Dicke model of 2 + 4 qubits with a diamagnetic term

Qubits with Pauli matrices X, Y, Z form groups of N = 2 and 4, and Σₛ sums over group s. They couple to an untruncated mode through q = a + a† and yₛ = ΣₛXᵢ/√Nₛ. In units of a's quantum,
H = a†a + 0.5Σ₁Zᵢ + Σ₂Zᵢ + 0.1q² + 0.4qy₁ + 0.3qy₂.
Enclose the ground energy E over all spin sectors, and ⟨q²⟩.

Bounds and percentage ranges are rounded outwards (lower ends down, upper ends up), and product states' energies are rounded up. Gaps and percentage errors come from the printed numbers.

With |A|² = A†A, a†a = |a − a†|²/4 + q²/4 − 1/2, so the commuting coordinates x = (q, y₁, y₂) have the potential xᵀKx/4, with K = [1.4, 0.8, 0.6; 0.8, 0, 0; 0.6, 0, 0]. The qubits' splittings are Δ = 1, 2. If each group were an oscillator (Holstein–Primakoff), the squared frequencies would be the eigenvalues of diag(1, 1, 2)(K + diag(0, 1, 2)), so z³ − 6.4z² + 9.64z − 2.32 = 0 and z ≈ 0.296, 1.83, 4.27. The unrounded roots estimate E as (Σ√z − 4)/2 − 5 ≈ −5.01754. A product state with ⟨X⟩ = 0, 0, and each mode in its best Gaussian state, gives E ≤ −4.9083. Ritz's method on 465 permutation-symmetric states about it gives E ≤ −5.0085, a gain of C ≈ 0.100.

From below, subtract |A|²/4 for one operator A on each mode and each qubit, as if the ground state were a Gaussian in x.
For a: A = (a − a†) + 1.085q + 0.405y₁ + 0.199y₂. Its commutator leaves (1.085 − 1)/2 = 0.0425.
For a qubit of group 1: A = −icY + 1.064(X − y₁/√2) + (0.378q + 0.983y₁ − 0.026y₂)/√2. Its own X has the weight 1.064 + (0.983 − 1.064)/2 = 1.0235, so c = 1/1.0235 ≈ 0.97704 makes the commutator supply 0.5Z. In the sum over the group, Σ(X − y/√N)² = N − y² and its cross terms cancel, so the group costs 2(c² + 1.064²)/4 ≤ 1.0434.
For a qubit of group 2: A = −icY + 1.423(X − y₂/√4) + (0.28q − 0.039y₁ + 1.408y₂)/√4. Its own X has the weight 1.423 + (1.408 − 1.423)/4 = 1.41925, so c = 2/1.41925 ≈ 1.4092, and the cost is 4(c² + 1.423²)/4 ≤ 4.0108.
Let W's rows be the linear forms in x that end each A. What is left of K is
K + diag(0, 1.064², 1.423²) − WᵀW = [0.001491, −0.000079, −0.000327; −0.000079, 0.000261, −0.000125; −0.000327, −0.000125, 0.002188].
That is positive semidefinite, with the nonzero pivots 0.0015, 2.6e-4, 0.0020, so E ≥ 0.0425 − 1.0434 − 4.0108 = −5.0117.

With more digits, and with parts of W left out:
restriction | lower bound | gap/C | time
no x in the mode's A (adiabatic) | −5.501 | 4.9 | 20 ms
W diagonal | −5.719 | 7.1 | 20 ms
no q in the qubits' A | −5.108 | 1.0 | 20 ms
no y in the mode's A | −5.102 | 0.94 | 20 ms
no restriction | −5.0105 | 0.020 | 20 ms
The oscillator estimate is too low by 7.0% to 9.1% of C.

Re-optimized squares give H + 0.05q² ≥ −4.9575 and H − 0.05q² ≥ −5.0714. Subtracting E ≤ −5.0085 and dividing shows 1.02 ≤ ⟨q²⟩ ≤ 1.258 in the ground state, where a's vacuum has 1.

With one thing changed, and C taken afresh in each row:
change | product state's ⟨X⟩ | its energy | oscillator estimate | E | gap/C
mode–qubit couplings × 0.25 | 0, 0 | −4.9083920 | −4.9138182 | [−4.9138065, −4.9138026] | 7.2e-4
× 0.5 | 0, 0 | −4.908392 | −4.930899 | [−4.930679, −4.930613] | 0.0030
× 0.75 | 0, 0 | −4.90839 | −4.96264 | [−4.96122, −4.96078] | 0.0084
× 1.5 | 0.713, 0.261 | −4.974 | unstable | [−5.235, −5.203] | 0.14
× 2 | 0.946, 0.612 | −5.722 | unstable | [−5.967, −5.824] | 1.4
each N × 4 | 0, 0 | −19.90839 | −20.01754 | [−20.01547, −20.01465] | 0.0077
each N × 20 | 0, 0 | −99.90839 | −100.01754 | [−100.01711, −100.01690] | 0.0019